Lower bounds from smaller clusters, for charges (−1, −2, −2, +3, +2) of masses (10, 5, 5, 1, 1) in a plane

Five point charges move in a continuous plane, with H = Σ pᵢ²/2mᵢ + Σᵢ<ⱼ qᵢqⱼ/rᵢⱼ and ħ = 1. Particles 1 to 5 have charges −1, −2, −2, +3, +2 and masses 10, 5, 5, 1, 1. E is the bottom of the spectrum, at zero total momentum, with identical particles symmetric in space. Labels such as 14 name groups of particles. Bound E by splitting H.

Bounds are rounded outwards (lower ones down, upper ones up). Gaps, and percentages of them, come from the printed numbers.

If H is split into pieces, E is at least the sum of their ground energies. An attraction −g/r with kinetic energy νk²/2, where the momentum k is conjugate to the separation, has the ground energy −2g²/ν. An isolated pair has ν = 1/mᵢ + 1/mⱼ:
attracting pairs | g | ν | energy alone
14 | 3 | 1.1 | −16.36
15 | 2 | 1.1 | −80/11
24, 34 | 6 | 1.2 | −60
25, 35 | 4 | 1.2 | −80/3

Drop the repulsions (12, 13, 23, 45) and divide each particle's kinetic energy equally among its attractions. Rounded down, the pairs get ν₁₄ = ν₁₅ = 0.3833; ν₂₄ = ν₂₅ = ν₃₄ = ν₃₅ = 13/30, so E ≥ −2[9/0.3833 + 4/0.3833 + 2 × 36/(13/30) + 2 × 16/(13/30)] ≥ −547.84. Better, particle 1 gives all to 14; 2 gives all to 24; 3 gives all to 34; 4 gives 0.2 to 14, 0.4 to 24 and 0.4 to 34; 5 gives 0.2 to 15, 0.4 to 25 and 0.4 to 35. Then ν₁₄ = 0.3; ν₁₅ = 0.2; ν₂₄ = ν₃₄ = 0.6; ν₂₅ = ν₃₅ = 0.4, and E ≥ −2[9/0.3 + 4/0.2 + 2 × 36/0.6 + 2 × 16/0.4] = −500.00.

At zero total momentum p₁ can be eliminated, and any combination Σcₙpₙ with cⱼ − cᵢ = 1 (and c₁ = 0) is conjugate to the separation of i and j. A semidefinite program picks
k₁₄ = 0.48p₂ + 0.48p₃ + p₄ + 0.38p₅, ν₁₄ = 0.435
k₁₅ = 0.34p₂ + 0.34p₃ + 0.29p₄ + p₅, ν₁₅ = 0.336
k₂₄ = −0.37p₂ + 0.06p₃ + 0.63p₄ − 0.09p₅, ν₂₄ = 0.79
k₂₅ = −0.27p₂ + 0.02p₃ − 0.08p₄ + 0.73p₅, ν₂₅ = 0.641
k₃₄ = 0.06p₂ − 0.37p₃ + 0.63p₄ − 0.09p₅, ν₃₄ = 0.79
k₃₅ = 0.02p₂ − 0.27p₃ − 0.08p₄ + 0.73p₅, ν₃₅ = 0.641
To three decimals, Σνk² is 0.297p₂² + 0.297p₃² + 1.099p₄² + 1.095p₅² + 0.194p₂·p₃ + 0.201p₂·p₄ + 0.197p₂·p₅ + 0.201p₃·p₄ + 0.197p₃·p₅ + 0.197p₄·p₅, and twice the kinetic energy is 0.3p₂² + 0.3p₃² + 1.1p₄² + 1.1p₅² + 0.2p₂·p₃ + 0.2p₂·p₄ + 0.2p₂·p₅ + 0.2p₃·p₄ + 0.2p₃·p₅ + 0.2p₄·p₅. Unrounded, the latter minus the former is positive semidefinite. So E ≥ −2[9/0.435 + 4/0.336 + 2 × 36/0.79 + 2 × 16/0.641] ≥ −347.32.

A triple can also keep part of a repulsion. Each takes a positive part of the kinetic form, which fixes its three ν (rounded here, with their shares of the isolated values; the rest of each is spent in triples that lack that pair). Its energy is at least inf (hφ)/φ for its Hamiltonian h and any φ > 0 (Barta). Here log φ is a polynomial of 255 terms in compactified distances, and Bernstein expansions verify the infimum. With optimized shares:
145: potential −0.33/r₁₄ − 0.44/r₁₅ + 0.48/r₄₅, with ν₁₄ = 0.06284 (5.7%), ν₁₅ = 0.09981 (9.1%), ν₄₅ = 0.01718 (0.86%). Its pair 15 alone would have −3.879, and the triple is above −3.939.
245 (and likewise 345): potential −1.92/r₂₄ − 2.52/r₂₅ + 2.76/r₄₅, with ν₂₄ = 0.2923 (24%), ν₂₅ = 0.4786 (40%), ν₄₅ = 0.1684 (8.4%). Its pair 25 alone would have −26.54, and the triple is above −27.064.
124 (and likewise 134): potential −1.335/r₁₄ − 1.02/r₂₄ + 1.36/r₁₂, with ν₁₄ = 0.2786 (25%), ν₂₄ = 0.1907 (16%), ν₁₂ = 0.0260 (8.7%). Its pair 14 alone would have −12.79, and the triple is above −13.758.
234: potential −3.06/r₂₄ − 3.06/r₃₄ + 3.36/r₂₃, with ν₂₄ = 0.5718 (48%), ν₃₄ = 0.5718 (48%), ν₂₃ = 0.0447 (11%). Its pair 24 alone would have −32.75, and the triple is above −39.266.
125 (and likewise 135): potential −0.78/r₁₅ − 0.68/r₂₅ + 0.64/r₁₂, with ν₁₅ = 0.2272 (21%), ν₂₅ = 0.1853 (15%), ν₁₂ = 0.0098 (3.3%). Its pair 15 alone would have −5.356, and the triple is above −7.815, by a smaller φ of 71 terms.
235: potential −0.8/r₂₅ − 0.8/r₃₅ + 0.64/r₂₃, with ν₂₅ = 0.2229 (19%), ν₃₅ = 0.2229 (19%), ν₂₃ = 0.0087 (2.2%). Its pair 25 alone would have −5.742, and the triple is above −8.565.
So E ≥ −3.939 − 2 × 27.064 − 2 × 13.758 − 39.266 − 2 × 7.815 − 8.565 ≥ −149.05.

From above, 300 correlated Gaussians give E ≤ −108.41, in ball arithmetic. Relative to that energy:
pieces | E ≥ | gap | seconds
pairs, equal shares | −547.84 | 405% | –
pairs, tuned shares | −500.00 | 361% | –
pairs, mixed momenta | −347.32 | 220% | 0.04
triples | −149.05 | 37% | 380
Thus −149.05 ≤ E ≤ −108.41, from the row for triples. Triples close 83% of the gap that pairs leave.

The rest is uncertified. The triples' own trial energies add up to −146.22, so up to about 7.0% of their gap comes from bounding them, and the rest from the splitting. With the repulsions dropped, the best triples would give about −326. In the Gaussian state the repulsion is 28.0 (12, 13), 38.2 (23) and 43.9 (45), or 46% of the pairs' gap of 238.91. Each triple's mean in that state exceeds its bound. The last column is the loss, relative to |E|, of the best splitting without that triple and its copies.
triple | mean | excess, over all copies | loss without it
145 | −1.266 | 2.673 | under 0.5%
245 (×2) | −19.881 | 14.366 | 31%
124 (×2) | −9.027 | 9.462 | 17%
234 | −34.005 | 5.261 | 29%
125 (×2) | −4.783 | 6.064 | 3.7%
235 | −5.762 | 2.803 | 0.74%

The relaxations' optimal ⟨1/r⟩, beside the Gaussian state's:
pairs | coupling | pairs' optimum | triples' optimum | Gaussians
12, 13 | +2 | dropped | 6.7 | 7.01
14 | −3 | 27.6 | 14 | 8.76
15 | −2 | 23.8 | 12 | 7.95
23 | +4 | dropped | 7.5 | 9.56
24, 34 | −6 | 30.4 | 17 | 16.7
25, 35 | −4 | 25.0 | 14 | 10.6
45 | +6 | dropped | 4.9 | 7.31